Building Bazley's bound for ¹A′, ³A′ and ³A″ in Li₂H⁵⁺ (isosceles triangle with apex angle 90°, R = 1 bohr)

Two electrons move in the continuum around fixed nuclei: Li(1) and H are each a distance R from Li(2), at an angle of 90°, where R = 1. In atomic units Ĥ = h₁ + h₂ + 1/r₁₂, with h = −∇²/2 − 3/r_Li(1) − 3/r_Li(2) − 1/r_H. Energies omit the nuclear repulsion, 3/1 + 9/1 + 3/1.4142 ≈ 14.121. The point group is Cs, with Li(1) at (0.59, 0, 0), Li(2) at (−0.38, −0.24, 0) and H at (−0.62, 0.73, 0). In each of the sectors ¹A′ (totally symmetric), ³A′ and ³A″ (transforming like z), the levels are E₀ ≤ E₁ ≤ …, with each multiplet counted once. Which configurations carry the lower bound on E₀?

Bounds are rounded outwards (lower ones down, upper ones up). Gaps and percentages come from the printed numbers.

The states of h below −1.23 are counted by the eigenvalues above 1 of its Birman–Schwinger kernel. Expanding that in 1950 Sturmians, with a bound on the rest, shows that eigenvalue number 30 is at most 0.962, so there are only 29: 19×a′ + 10×a″. Gaussian orbitals |i⟩ approximate those, and 6×a′ + 3×a″ more, marked °, allow for correlation. Bounds on their residuals prove h ≥ Σ eᵢ|i⟩⟨i| − 1.23(1 − P), where P projects on all 38. These are the main ones used below, with their radius about the centre of charge, their mean inverse distance from each kind of centre (which shows where they sit) and their e:

orbital | √⟨r²⟩ | ⟨1/r_Li(1)⟩ | ⟨1/r_Li(2)⟩ | ⟨1/r_H⟩ | e
1a′ | 0.652 | 1.91 | 2.24 | 0.92 | −9.097
2a′ | 0.794 | 2.31 | 1.98 | 0.84 | −7.157
3a′ | 1.11 | 0.91 | 1.11 | 1.44 | −4.643
1a″ | 1.15 | 0.99 | 1.04 | 0.77 | −4.218
4a′ | 1.6 | 0.79 | 0.93 | 0.70 | −3.538
5a′ | 1.4 | 0.96 | 0.95 | 0.76 | −3.036
7a′ | 1.9 | 0.77 | 0.74 | 0.55 | −2.702
2a″ | 1.7 | 0.77 | 0.74 | 0.64 | −2.666
4a″ | 2.5 | 0.53 | 0.55 | 0.46 | −2.130
10a′ | 3.0 | 0.45 | 0.50 | 0.42 | −1.859
10a″ | 4.2 | 0.33 | 0.34 | 0.30 | −1.276
20a′° | 1.9 | 1.06 | 1.42 | 0.77 | −0.899
24a′° | 1.9 | 1.93 | 1.35 | 0.67 | −0.264
13a″° | 2.1 | 1.04 | 1.20 | 0.68 | −0.147

Without repulsion a configuration has its bare energy, the sum of its e. A state with an electron outside P is only known to lie above −9.097 − 1.23 = −10.327, a ceiling on every bound from these orbitals. Bazley's projection restores part of the repulsion: by Cauchy–Schwarz, 1/r₁₂ is at least the operator that is (Q r₁₂ Q)⁻¹ on a set Q of configurations and 0 elsewhere, so that replacement lowers every level. A bound is set either by an eigenvalue of the matrix inside Q or by something left outside. Q starts from the lowest configuration. Each later step adds the lowest one outside if that holds the bound down, and otherwise the one that gains most at that step. The first few give a certificate: with their bare energies D on a diagonal and a rounded matrix M ≥ Q r₁₂ Q, completing squares in D + M⁻¹ − x leaves as many negative ones as there are eigenvalues below x. That is done with the exact M⁻¹ and shown rounded, without terms under 0.0005, and rounding M and x can leave it a little below the table's row for the same configurations. The conclusions use each table's last row, and not these short certificates.

¹A′ has 25·26/2 (a′⊗a′) + 13·14/2 (a″⊗a″) = 416 configurations. From above, 256 correlated Gaussians give −16.7001, which leaves 1.4939 to recover from bare (1a′)².

added to Q | its bare energy | bound set by | E₀ ≥ | recovered
(1a′)² | −9.097 − 9.097 = −18.194 | Q's matrix | −16.984 | 81.0%
(2a′)² | −7.157 − 7.157 = −14.314 | Q's matrix | −16.922 | 85.1%
1a′ 4a′ | −9.097 − 3.538 = −12.635 | Q's matrix | −16.893 | 87.1%
1a′ 20a′° | −9.097 − 0.899 = −9.996 | Q's matrix | −16.879 | 88.0%
1a′ 10a′ | −9.097 − 1.859 = −10.956 | Q's matrix | −16.861 | 89.2%
(3a′)² | −4.643 − 4.643 = −9.286 | Q's matrix | −16.858 | 89.4%
(1a″)² | −4.218 − 4.218 = −8.436 | Q's matrix | −16.855 | 89.6%
all 416 |  | Q's matrix | −16.780 | 94.7%

For the first three, with x = −16.895:

rows of M | rows of M⁻¹, to four decimals | diagonal of D + M⁻¹ − x
0.827  −0.234  −0.189 | 1.3300  0.3068  0.1488 | 0.0310
−0.234  0.978  0.075 | 0.3068  1.0971  −0.0158 | 3.6781
−0.189  0.075  1.535 | 0.1488  −0.0158  0.6706 | 4.9306

The quadratic form is about 4.931(v₃ + 0.030v₁ − 0.003v₂)² + 3.678(v₂ + 0.084v₁)² + 0.0008v₁². Outside Q nothing is below 1a′ 2a′ at −16.254, so E₀ ≥ −16.895, against the table's −16.893.

³A′ has 25·24/2 (a′⊗a′) + 13·12/2 (a″⊗a″) = 378 configurations. From above, 256 correlated Gaussians give −15.2854, which leaves 0.9686 to recover from bare 1a′ 2a′.

added to Q | its bare energy | bound set by | E₀ ≥ | recovered
1a′ 2a′ | −9.097 − 7.157 = −16.254 | Q's matrix | −15.388 | 89.4%
2a′ 4a′ | −7.157 − 3.538 = −10.695 | Q's matrix | −15.375 | 90.7%
2a′ 5a′ | −7.157 − 3.036 = −10.193 | Q's matrix | −15.367 | 91.6%
2a′ 20a′° | −7.157 − 0.899 = −8.056 | Q's matrix | −15.360 | 92.3%
2a′ 10a′ | −7.157 − 1.859 = −9.016 | Q's matrix | −15.353 | 93.0%
1a′ 7a′ | −9.097 − 2.702 = −11.799 | Q's matrix | −15.349 | 93.4%
1a′ 24a′° | −9.097 − 0.264 = −9.361 | Q's matrix | −15.346 | 93.7%
all 378 |  | Q's matrix | −15.309 | 97.6%

For the first three, with x = −15.368:

rows of M | rows of M⁻¹, to four decimals | diagonal of D + M⁻¹ − x
1.155  −0.174  −0.143 | 0.8891  0.0918  0.0768 | 0.0031
−0.174  1.646  0.047 | 0.0918  0.6175  −0.0099 | 5.2905
−0.143  0.047  1.599 | 0.0768  −0.0099  0.6326 | 5.8076

The quadratic form is about 5.808(v₃ + 0.013v₁ − 0.002v₂)² + 5.291(v₂ + 0.017v₁)² + 0.0005v₁². Outside Q nothing is below 1a′ 3a′ at −13.740, so E₀ ≥ −15.368, against the table's −15.367.

³A″ has 25·13 (a′⊗a″) = 325 configurations. From above, 256 correlated Gaussians give −12.4360, which leaves 0.8790 to recover from bare 1a′ 1a″.

added to Q | its bare energy | bound set by | E₀ ≥ | recovered
1a′ 1a″ | −9.097 − 4.218 = −13.315 | Q's matrix | −12.538 | 88.4%
1a′ 4a″ | −9.097 − 2.130 = −11.227 | Q's matrix | −12.522 | 90.2%
1a″ 4a′ | −4.218 − 3.538 = −7.756 | Q's matrix | −12.513 | 91.2%
2a′ 2a″ | −7.157 − 2.666 = −9.823 | Q's matrix | −12.506 | 92.0%
1a′ 13a″° | −9.097 − 0.147 = −9.244 | Q's matrix | −12.499 | 92.8%
1a′ 10a″ | −9.097 − 1.276 = −10.373 | Q's matrix | −12.491 | 93.7%
1a″ 20a′° | −4.218 − 0.899 = −5.117 | Q's matrix | −12.489 | 94.0%
all 325 |  | Q's matrix | −12.455 | 97.8%

For the first three, with x = −12.514:

rows of M | rows of M⁻¹, to four decimals | diagonal of D + M⁻¹ − x
1.287  −0.286  −0.178 | 0.8084  0.0959  0.0727 | 0.0074
−0.286  2.374  0.050 | 0.0959  0.4328  −0.0024 | 1.7198
−0.178  0.050  1.914 | 0.0727  −0.0024  0.5293 | 5.2873

The quadratic form is about 5.287(v₃ + 0.014v₁)² + 1.720(v₂ + 0.056v₁)² + 0.0010v₁². Outside Q nothing is below 1a′ 2a″ at −11.763, so E₀ ≥ −12.514, against the table's −12.513.

Taking out of the full Q every configuration with an orbital of one symmetry lowers the bounds by:

orbitals | ¹A′ | ³A′ | ³A″
a′ | 1.414 (to bare (1a′)²) | 0.945 (to bare 1a′ 2a′) | 0.860 (to bare 1a′ 1a″)
a″ | 0.017 | 0.003 | 0.860 (to bare 1a′ 1a″)

The full bounds took 16 s. In the vector that attains each (uncertified), the slack comes from the projected repulsion and from replacing h by e. Those two parts reach from the unrounded bound up to that vector's own true energy, and so need not add up to the gap to the Gaussians' upper bound. That gap is also given relative to the ionization energy (the ion's ground energy, from a separate trial function, less this level's upper bound: −9.092 + 16.700 = 7.608 for ¹A′, −9.092 + 15.285 = 6.193 for ³A′, −9.092 + 12.436 = 3.344 for ³A″).

sector | leading weights | true − projected repulsion | ⟨h₁ + h₂⟩ − bare | gap
¹A′ | (1a′)² 0.983, (2a′)² 0.010, 1a′ 4a′ 0.0022 | 1.4165 − 1.3402 = 0.0763 | 0.0121 | 0.0799 (1.1%)
³A′ | 1a′ 2a′ 0.997, 2a′ 4a′ 0.00049, 2a′ 5a′ 0.00034 | 0.9446 − 0.9316 = 0.0130 | 0.0118 | 0.0236 (0.38%)
³A″ | 1a′ 1a″ 0.989, 1a′ 4a″ 0.0064 | 0.8452 − 0.8317 = 0.0135 | 0.0080 | 0.0190 (0.57%)